Completing the square for H₈⁷⁺ as a hexagonal umbrella

Nucleus 1 (charge 1) is at (0,0,0); nuclei 2–7 (charge 1) are at height z = −0.6, 1 from the z axis, at azimuths 0°, 60°, …, 300°; nucleus 8 (charge 1) is at (0,0,0.8). They are held fixed. An electron in ℝ³, at distances r₁, …, r₈ from them, has H = −½Δ − 1/r₁ − … − 1/r₈ in atomic units. We bound its ground energy E from below by an inequality that holds point by point.

Bounds are rounded outwards (lower ones down, upper ones up), and the proved floor on W also leaves a small margin. Gaps, and the percentages of them closed, come from the printed numbers.

For any real vector field F, ‖∇ψ + Fψ‖² ≥ 0 shows that E is at least the infimum of W = V + ½div F − ½|F|², V being H's potential. With unit vectors uᵢ pointing away from the nuclei, div uᵢ = 2/rᵢ. So F = u₁ + u₂ + u₃ + u₄ + u₅ + u₆ + u₇ + u₈ cancels V exactly, but reaches |F| = 8 far away and proves only E ≥ −32.

The point group C₆v makes the sites within {2–7} equivalent. The distances are
site | to 1 | to 2 | to 3 | to 4 | to 5 | to 6 | to 7 | to 8
1 | 0 | 1.17 | 1.17 | 1.17 | 1.17 | 1.17 | 1.17 | 0.8
2 | 1.17 | 0 | 1 | 1.73 | 2 | 1.73 | 1 | 1.72
8 | 0.8 | 1.72 | 1.72 | 1.72 | 1.72 | 1.72 | 1.72 | 0

Keep those cusps but let F = Σ fᵢuᵢ weaken with tᵢ = rᵢ/(rᵢ + 1.2). Then V + ½div F = Σ [(fᵢ − Zᵢ)/rᵢ + ½uᵢ·∇fᵢ], Zᵢ being the charges. Tuning the coefficients, and then searching among round ones nearby, gives
f₁ = 1 − 1.7t₁ − 0.8t₁² + 0.3t₁(t₂+t₃+t₄+t₅+t₆+t₇) − 0.3t₁t₈,
f₂ = 1 − 1.8t₂ − 3.2t₂² + 0.2t₂t₁ + 1.6t₂(t₃+t₇) + 0.8t₂(t₄+t₆) − t₂t₅ + 0.5t₂t₈,
f₈ = 1 − 1.8t₈ − 1.3t₈² − 0.9t₈t₁ + 0.6t₈(t₂+t₃+t₄+t₅+t₆+t₇),
and the others by symmetry. Far away every t is 1, so Σ fᵢ = 0 + 6×0.5 + 0.6 = 3.6 and W = −6.48. At some nearer points, in floating point, with W from the two rounded columns before it:
point | all tᵢ | all fᵢ | V + ½div F | ½F² | W
centroid | 0.23 0.46 0.46 0.46 0.46 0.46 0.46 0.49 | 0.73 0.43 0.43 0.43 0.43 0.43 0.43 0.52 | −6.593 | 0.196 | −6.789
midway 1–8 | 0.25 0.54 0.54 0.54 0.54 0.54 0.54 0.25 | 0.75 0.30 0.30 0.30 0.30 0.30 0.30 0.90 | −5.232 | 0.614 | −5.846
midway 2–3 | 0.47 0.29 0.29 0.52 0.60 0.60 0.52 0.58 | 0.35 0.78 0.78 0.23 0.29 0.29 0.23 0.27 | −5.344 | 0.916 | −6.260
midway 1–2 | 0.33 0.33 0.43 0.53 0.56 0.53 0.43 0.50 | 0.59 0.72 0.47 0.29 0.32 0.29 0.47 0.47 | −6.157 | 0.345 | −6.502
midway 2–8 | 0.30 0.42 0.48 0.56 0.58 0.56 0.48 0.42 | 0.66 0.57 0.41 0.27 0.27 0.27 0.41 0.68 | −5.493 | 1.297 | −6.790
At a nucleus W stays finite, but can depend on the direction of approach: −6.77 ± 0.04 at 1, −5.82 ± 0.75 at 2 and −5.73 ± 1.02 at 8. The lowest value that a search finds is −6.810, at nucleus 1. Points prove nothing between them, so interval arithmetic covers space, up to symmetry, with about 30000 boxes, and proves W ≥ −6.82 in all of them and beyond. Hence E ≥ −6.82.

W is concave in the coefficients, so tuning them is a convex problem. The proved floors below come from unrounded coefficients, tuned with a penalty on their size and a margin far away to spare boxes; the last column is the optimum without those, on sample points and uncertified. If ten million boxes give no proof, the penalty is raised, and the table counts only the last try. Gaps are measured from the top of −6.5376 ≤ E ≤ −6.5361, which 17 Sturmian shells give in 2.0 s.
terms in fᵢ | coefficients | E ≥ | gap/(−E) | boxes | time | optimum
tᵢ | 3 | −8.64 | 32% | 2000 | 0.5 s | −8.61
up to tᵢ² | 6 | −7.65 | 17% | 400000 | 0.9 s | −7.60
up to tᵢ⁴ | 12 | −7.11 | 8.8% | 50000 | 0.6 s | −7.06
up to tᵢ², tᵢtⱼ | 15 | −6.66 | 1.9% | 500000 | 4.3 s | −6.62
up to tᵢ³, tᵢtⱼ | 18 | −6.586 | 0.76% | 6000000 | 42 s | −6.581
up to tᵢ⁴, tᵢtⱼ, tᵢ²tⱼ, tᵢtⱼ² | 39 | −6.56 | 0.37% | 4000000 | 29 s | −6.547

From the optimum −7.60, two more powers of tᵢ close 51% of the gap, and the products tᵢtⱼ instead close 92%. Leaving out one product and its symmetric partners lowers the optimum −6.62 to −6.72 for t₁t₂ (1.17 apart), −6.70 for t₂t₈ (1.72 apart) and −6.68 for t₁t₈ (0.8 apart), but widens the fourth row's optimal gap by under a fifth for t₂t₃ (1 apart), t₂t₄ (1.73 apart) or t₂t₅ (2 apart).